He in a trap, lowest ³Pᵉ state: a lower bound from the local energy, built term by term

Electrons 1 and 2 move around a fixed nucleus of charge 2. Their distances from it are a and b, and from each other u, and ∇ acts on the coordinates of both. A harmonic trap of frequency 0.5 pulls both towards the nucleus. E is the lowest level with orbital angular momentum 1 and even parity. In atomic units
  H = −∇²/2 + V, with V = −2/a − 2/b + 1/u + a²/8 + b²/8.
A large variational calculation gives E ≈ 0.48772 (computed). The task is to prove a lower bound without a basis set.

Use Hylleraas's coordinates s = a + b, t = a − b and u. Let p = ab, and let c = (a² + b² − u²)/(2ab) be the cosine of the angle at the nucleus. So V = 1/u − 2s/p + s²/16 + t²/16, and the configurations are |t| ≤ u ≤ s. The Cartesian coordinates x₁, y₁, x₂, y₂ are measured from the nucleus. The lowest state with angular momentum 0 about the z axis is unique and has no nodes beyond those that its symmetry forces, so it is χ times a function of s, t and u that is even in t, where χ = x₁y₂ − y₁x₂. As ∇²χ = 0, ∇²(χf) = χΔf, where Δf = ∇²f + 2∇χ·∇f/χ. Then
  |∇s|² = 2, |∇t|² = 2, |∇u|² = 2, ∇s·∇t = 0, ∇s·∇u = s(1 − c)/u, ∇t·∇u = t(1 + c)/u, Δs = 4s/p, Δt = −4t/p, Δu = 8/u.

The local energy of φ = χ exp(−S) is
  W = Hφ/φ = V + ΔS/2 − |∇S|²/2.
For any state ψ of this form, integration by parts gives ⟨ψ|H − W|ψ⟩ = ∫|∇ψ − ψ∇φ/φ|²/2 ≥ 0, so E ≥ inf W (Barta's inequality). Here S must be finite inside the region. It may have cusps, but no kink across a surface, which would add a delta function to W. W is concave in the coefficients of S, so optimizing them is a convex problem with one constraint for each configuration, and only a few constraints are active. Adding a multiple of f to S changes W at the rate Δf/2 − ∇S·∇f. It can raise the best bound by at most its coefficient times the sum of these rates, weighted by the active constraints' Lagrange multipliers. Limits are for ε → 0⁺. Where W diverges, the constraint is that its leading coefficient is not negative, and the rates are those of that coefficient. The rates use the printed coefficients. Multipliers and optimized values are only computed. The multipliers add up to 1, apart from those where W diverges, and negligible ones are left out. “Proved” means that W ≥ the bound, with its denominators cleared, was verified rigorously for all configurations by Bernstein subdivision. Proved bounds are rounded down, and the gaps and their percentages come from the bounds and E as printed.

Start with S = αs + βu + γ(a² + b²), for which
  W = (4β + 1)/u + 10γ − β² + 2(α − 1)s/p + s²/16 + t²/16 − (α + γa + γb)² − (γa − γb)² − βs(1 − c)(α + γa + γb)/u − βt(1 + c)(γa − γb)/u.
With γ = 0.135, β = −0.12 and α = 1, E ≥ 0.391 is proved, which leaves a gap of 0.097 to the computed E.
At the optimum, the active constraints are:
  (1) s = 3.55, t = 0, u = 2.33 (82° apart as seen from the nucleus): multiplier 1
  (2) s = 2 + ε, t = 2, u = 2 (electron 2 at the nucleus, in line on the same side of the nucleus): εW → 4α − 4, multiplier 0.14
Constraint (1) lies on t = 0, where
  W = −β²(s² − u²)/s² + 8(α − 1)/s + (4β + 1)/u + 10γ + s²/16 − (α + βu/s + γs)².

Each new term comes from a scan of simple ones, with constants sized from the variational wave function. Every candidate in turn is added, with all the coefficients roughly optimized, and one is picked by how much of the gap it closes, with a penalty for a long Δf. The other candidates shown are sampled afterwards, favouring those that gain, but leaving out any that beat it or nearly tie. Pairs of the candidates shown are tried too, though some may be skipped. A pair is kept only if it looks clearly better than those tried that include the term picked and have no tiny coefficient. The search also tries dropping a term that it added earlier, or changing any constant in it. These tries are reported only when they are adopted.

Round 1. About 90 candidates are tried for a term δf, including these:
  f = t²/(2 + s + u), Δf = 4/(2 + s + u) − 8t²/(p(2 + s + u)) − 4t²(3 + c)/(u(2 + s + u)²) − 4st²/(p(2 + s + u)²) + 4st²(1 − c)/(u(2 + s + u)³) + 8t²/(2 + s + u)³.
  f = st²/(s² + t²), Δf = 4s(s⁴ − 16s²t² + 7t⁴)/((s² + t²)²(s² − t²)).
  f = a²/(2 + a) + b²/(2 + b), Δf = 10/(2 + a) − 8a/(2 + a)² + 2a²/(2 + a)³ + 10/(2 + b) − 8b/(2 + b)² + 2b²/(2 + b)³.
  f = su²/(50 + s² + t²).
  f = t⁴/(1 + s)³, Δf = 24t²/(1 + s)³ − 16t⁴/(p(1 + s)³) − 12st⁴/(p(1 + s)⁴) + 24t⁴/(1 + s)⁵.
With all the coefficients optimized again:
  f | rates at (1), (2) | weighted sum | best δ | bound
  t²/(2 + s + u) | 0.25, −3.1 | −0.18 | no gain (meaning under about 1% of what is left to gain)
  st²/(s² + t²) | 0.56, −2 | 0.28 | 0.025 | 0.397
  a²/(2 + a) + b²/(2 + b) | −0.25, 0 | −0.25 | −0.40 | 0.425
  su²/(50 + s² + t²) | 0.12, 0.28 | 0.16 | 0.13 | 0.406
  t⁴/(1 + s)³ | 0, −7.1 | −0.99 | no gain
Keep a²/(2 + a) + b²/(2 + b), so that S = αs + βu + γ(a² + b²) + δ(a²/(2 + a) + b²/(2 + b)).
With δ = −0.4, γ = 0.19, β = −0.09 and α = 1.1, E ≥ 0.421 is proved, which leaves a gap of 0.067.
At the optimum, the active constraints are:
  (1) s = 3.31, t = 0.03, u = 2.84 (118° apart as seen from the nucleus): multiplier 0.62
  (2) s = 3.52, t = 2.1, u = 2.1 (in line on the same side of the nucleus): multiplier 0.38

Round 2. About 90 candidates are tried for a term ηf, including these:
  f = su²/(50 + s² + t²).
  f = t²/u, Δf = −4t²(2 + c)/u³ + 4/u − 8t²/(up).
  f = st²/(s² + t²).
  f = u²/(3 + u), Δf = 20/(3 + u) − 16u/(3 + u)² + 4u²/(3 + u)³.
  f = ln(20 + u²), Δf = 20/(20 + u²) − 8u²/(20 + u²)².
With all the coefficients optimized again:
  f | rates at (1), (2) | weighted sum | best η | bound
  su²/(50 + s² + t²) | −0.14, 0.43 | 0.077 | 0.079 | 0.429
  t²/u | 0.70, −6.6 | −2.1 | −0.025 | 0.458
  st²/(s² + t²) | 0.60, −1.8 | −0.31 | −0.057 | 0.438
  u²/(3 + u) | −0.570, 1.07 | 0.053 | 0.10 | 0.428
  ln(20 + u²) | −0.15, 0.30 | 0.021 | 0.26 | 0.428
Keep t²/u, so that S = αs + βu + γ(a² + b²) + δ(a²/(2 + a) + b²/(2 + b)) + ηt²/u.
With η = −0.025, δ = −0.4, γ = 0.21, β = −0.11 and α = 1.025, E ≥ 0.457 is proved, which leaves a gap of 0.031.
At the optimum, the active constraints are:
  (1) s = 3.2, t = 1.37, u = 2.37 (84° apart as seen from the nucleus): multiplier 0.44
  (2) s = 4.27, t = 0.03, u = 2.48 (71° apart as seen from the nucleus): multiplier 0.4
  (3) s = 1.84, t = 0, u = 1.84 (in line on opposite sides of the nucleus): multiplier 0.16
Constraint (3) lies on s = u, t = 0, where
  W = (8α + 4β + 2η − 7)/u + 10γ + u²/16 + 10δ/(2 + 0.5u) − 4δu/(2 + 0.5u)² + δu²/(2(2 + 0.5u)³) − (α + β + γu + δu/(2 + 0.5u) − 0.25δu²/(2 + 0.5u)²)².

Round 3. About 80 candidates are tried for a term ζf, including these:
  f = u²/(30 + s²), Δf = 20/(30 + s²) − 8s²(1 − c)/(30 + s²)² − 4u²/(30 + s²)² − 8s²u²/(p(30 + s²)²) + 16s²u²/(30 + s²)³.
  f = ln(3 + u), Δf = 8/(u(3 + u)) − 2/(3 + u)².
  f = ln(20 + u²).
  f = ln(1 + u), Δf = 8/(u(1 + u)) − 2/(1 + u)².
  f = t⁴/s², Δf = 24t²/s² + 12t⁴/s⁴ − 24t⁴/(s²p).
  f = u/(10 + s), Δf = 8/(u(10 + s)) − 2s(1 − c)/(u(10 + s)²) − 4su/(p(10 + s)²) + 4u/(10 + s)³.
  f = u/(10 + s)², Δf = 8/(u(10 + s)²) − 4s(1 − c)/(u(10 + s)³) − 8su/(p(10 + s)³) + 12u/(10 + s)⁴.
With all the coefficients optimized again:
  f | rates at (1), (2), (3) | weighted sum | best ζ | bound
  u²/(30 + s²) | 0.023, 0.046, 0.0073 | 0.030 | 0.37 | 0.4664
  ln(3 + u) | −0.030, −0.041, −0.044 | −0.037 | −0.63 | 0.4776
  ln(20 + u²) | 0.049, 0.032, 0.060 | 0.044 | 0.47 | 0.4753
  ln(1 + u) | −0.081, −0.095, −0.13 | −0.094 | −0.18 | 0.4737
  t⁴/s² | 0.66, 0.00059, 0 | 0.29 | no gain
  u/(10 + s) | −0.0072, 0.0079, −0.041 | −0.0066 | −2.1 | 0.4649
  u/(10 + s)² | −0.0011, 0.0014, −0.0067 | −0.0010 | −14 | 0.4647
Keep ln(3 + u), so that S = αs + βu + γ(a² + b²) + δ(a²/(2 + a) + b²/(2 + b)) + ηt²/u + ζ ln(3 + u).
With ζ = −0.63, η = −0.024, δ = −0.42, γ = 0.21, β = 0.003 and α = 1.0384, E ≥ 0.4774 is proved, which leaves a gap of 0.010.
At the optimum, the active constraints are:
  (1) s = 3.26, t = 1.32, u = 2.23 (74° apart as seen from the nucleus): multiplier 0.46
  (2) s = 4.3, t = 0, u = 3.5 (109° apart as seen from the nucleus): multiplier 0.38
  (3) s = 1.71, t = 0, u = 1.15 (85° apart as seen from the nucleus): multiplier 0.16

Round 4. Try other constants in the term a²/(2 + a) + b²/(2 + b), written as a²/(k + a) + b²/(k + b):
  k = 1: 0.4735
  k = 5: 0.4811
Keep k = 5, so that S = αs + βu + γ(a² + b²) + δ(a²/(5 + a) + b²/(5 + b)) + ηt²/u + ζ ln(3 + u).
With ζ = −0.65, η = −0.023, δ = −0.84, γ = 0.2473, β = 0.007 and α = 0.9858, E ≥ 0.481 is proved, which leaves a gap of 0.0067.
At the optimum, the active constraints are:
  (1) s = 2.62, t = 0, u = 1.78 (86° apart as seen from the nucleus): multiplier 0.43
  (2) s = 3.75, t = 1.65, u = 2.56 (71° apart as seen from the nucleus): multiplier 0.41
  (3) s = 4.6, t = 0, u = 4.6 (in line on opposite sides of the nucleus): multiplier 0.16
  (4) s = ε, t = 0, u = ε (both at the nucleus, in line on opposite sides of the nucleus): εW → 8α + 4β + 4ζ/3 + 2η − 7, multiplier 0.014

Round 5. About 80 candidates are tried for a term κf, including these:
  f = u/(3 + s), Δf = 8/(u(3 + s)) − 2s(1 − c)/(u(3 + s)²) − 4su/(p(3 + s)²) + 4u/(3 + s)³.
  f = t²/(s + u), Δf = 4(s²u − 4st² − 7t²u)/(u(s + u)(s² − t²)).
  f = u/(3 + s)², Δf = 8/(u(3 + s)²) − 4s(1 − c)/(u(3 + s)³) − 8su/(p(3 + s)³) + 12u/(3 + s)⁴.
  f = t²/(3 + u)², Δf = 4/(3 + u)² − 8t²/(p(3 + u)²) − 8t²(3 + c)/(u(3 + u)³) + 12t²/(3 + u)⁴.
With all the coefficients optimized again:
  f | rates at (1), (2), (3), (4) | weighted sum | best κ | bound
  u/(3 + s) | 0.070, 0.015, −0.20, 1.3 | 0.022 | 0.11 | 0.4835
  t²/(s + u) | 0.45, −0.51, 0.22, 1 | 0.034 | 0.016 | 0.4814
  u/(3 + s)² | 0.0061, 0.0067, −0.011, 0.44 | 0.0098 | 0.32 | 0.4829
  t²/(3 + u)² | 0.0875, −0.124, 0.0346, 0 | −0.0077 | −0.17 | 0.4824
Keep u/(3 + s), so that S = αs + βu + γ(a² + b²) + δ(a²/(5 + a) + b²/(5 + b)) + ηt²/u + ζ ln(3 + u) + κu/(3 + s).
With κ = 0.11, ζ = −0.71, η = −0.024, δ = −0.79, γ = 0.2442, β = −0.0006 and α = 0.9815, E ≥ 0.4833 is proved, which leaves a gap of 0.0044.
At the optimum, the active constraints are:
  (1) s = 3.67, t = 1.34, u = 2.46 (74° apart as seen from the nucleus): multiplier 0.62
  (2) s = 2.16, t = 0, u = 1.59 (95° apart as seen from the nucleus): multiplier 0.21
  (3) s = 4.2, t = 0, u = 4.2 (in line on opposite sides of the nucleus): multiplier 0.16
  (4) s = 0.7, t = 0, u = 0.7 (in line on opposite sides of the nucleus): multiplier 0.01
  (5) s = 500 + ε, t = 0, u = ε (electrons 1 and 2 together): εW → 4β + 4ζ/3 + 2η + 4κ/503 + 1, multiplier 0.013

Round 6. About 70 candidates are tried for a term νf, including these:
  f = t²/(1 + u)², Δf = 4/(1 + u)² − 8t²/(p(1 + u)²) − 8t²(3 + c)/(u(1 + u)³) + 12t²/(1 + u)⁴.
  f = ln(10 + s²), Δf = 4/(10 + s²) + 8s²/(p(10 + s²)) − 8s²/(10 + s²)².
  f = t⁴/(1 + s)³.
  f = t²/(1 + s)³, Δf = 4/(1 + s)³ − 8t²/(p(1 + s)³) − 12st²/(p(1 + s)⁴) + 24t²/(1 + s)⁵.
  f = t²/(3 + u)².
With all the coefficients optimized again:
  f | rates at (1), (2), (3), (4), (5) | weighted sum | best ν | bound
  t²/(1 + u)² | −0.137, 0.298, 0.0740, 0.692, 0 | −0.0036 | no gain
  ln(10 + s²) | −0.14, 0.46, −0.36, 1.5, 0 | −0.033 | −0.032 | 0.4840
  t⁴/(1 + s)³ | 0.12, 0, 0, 0, 0 | 0.074 | 0.0033 | 0.4837
  t²/(1 + s)³ | 0.00028, 0.063, 0.014, 0.41, 0 | 0.020 | 0.058 | 0.4845
  t²/(3 + u)² | −0.059, 0.095, 0.039, 0.15, 0 | −0.0089 | −0.19 | 0.4847
Keep t²/(3 + u)², so that S = αs + βu + γ(a² + b²) + δ(a²/(5 + a) + b²/(5 + b)) + ηt²/u + ζ ln(3 + u) + κu/(3 + s) + νt²/(3 + u)².
With ν = −0.19, κ = 0.128, ζ = −0.74, η = −0.0082, δ = −0.802, γ = 0.2455, β = 0.0011 and α = 0.9837, E ≥ 0.4845 is proved, which leaves a gap of 0.0032.

In all, S = 0.9837s + 0.0011u + 0.2455(a² + b²) − 0.802(a²/(5 + a) + b²/(5 + b)) − 0.0082t²/u − 0.74 ln(3 + u) + 0.128u/(3 + s) − 0.19t²/(3 + u)²
gives E ≥ 0.4845. The gap is 3.3% of the first one. Optimized, all the terms give 0.4847, and leaving out one that was added earlier would give:
  without a²/(5 + a) + b²/(5 + b): 0.418
  without t²/u: 0.4812
  without ln(3 + u): 0.466
  without u/(3 + s): 0.4824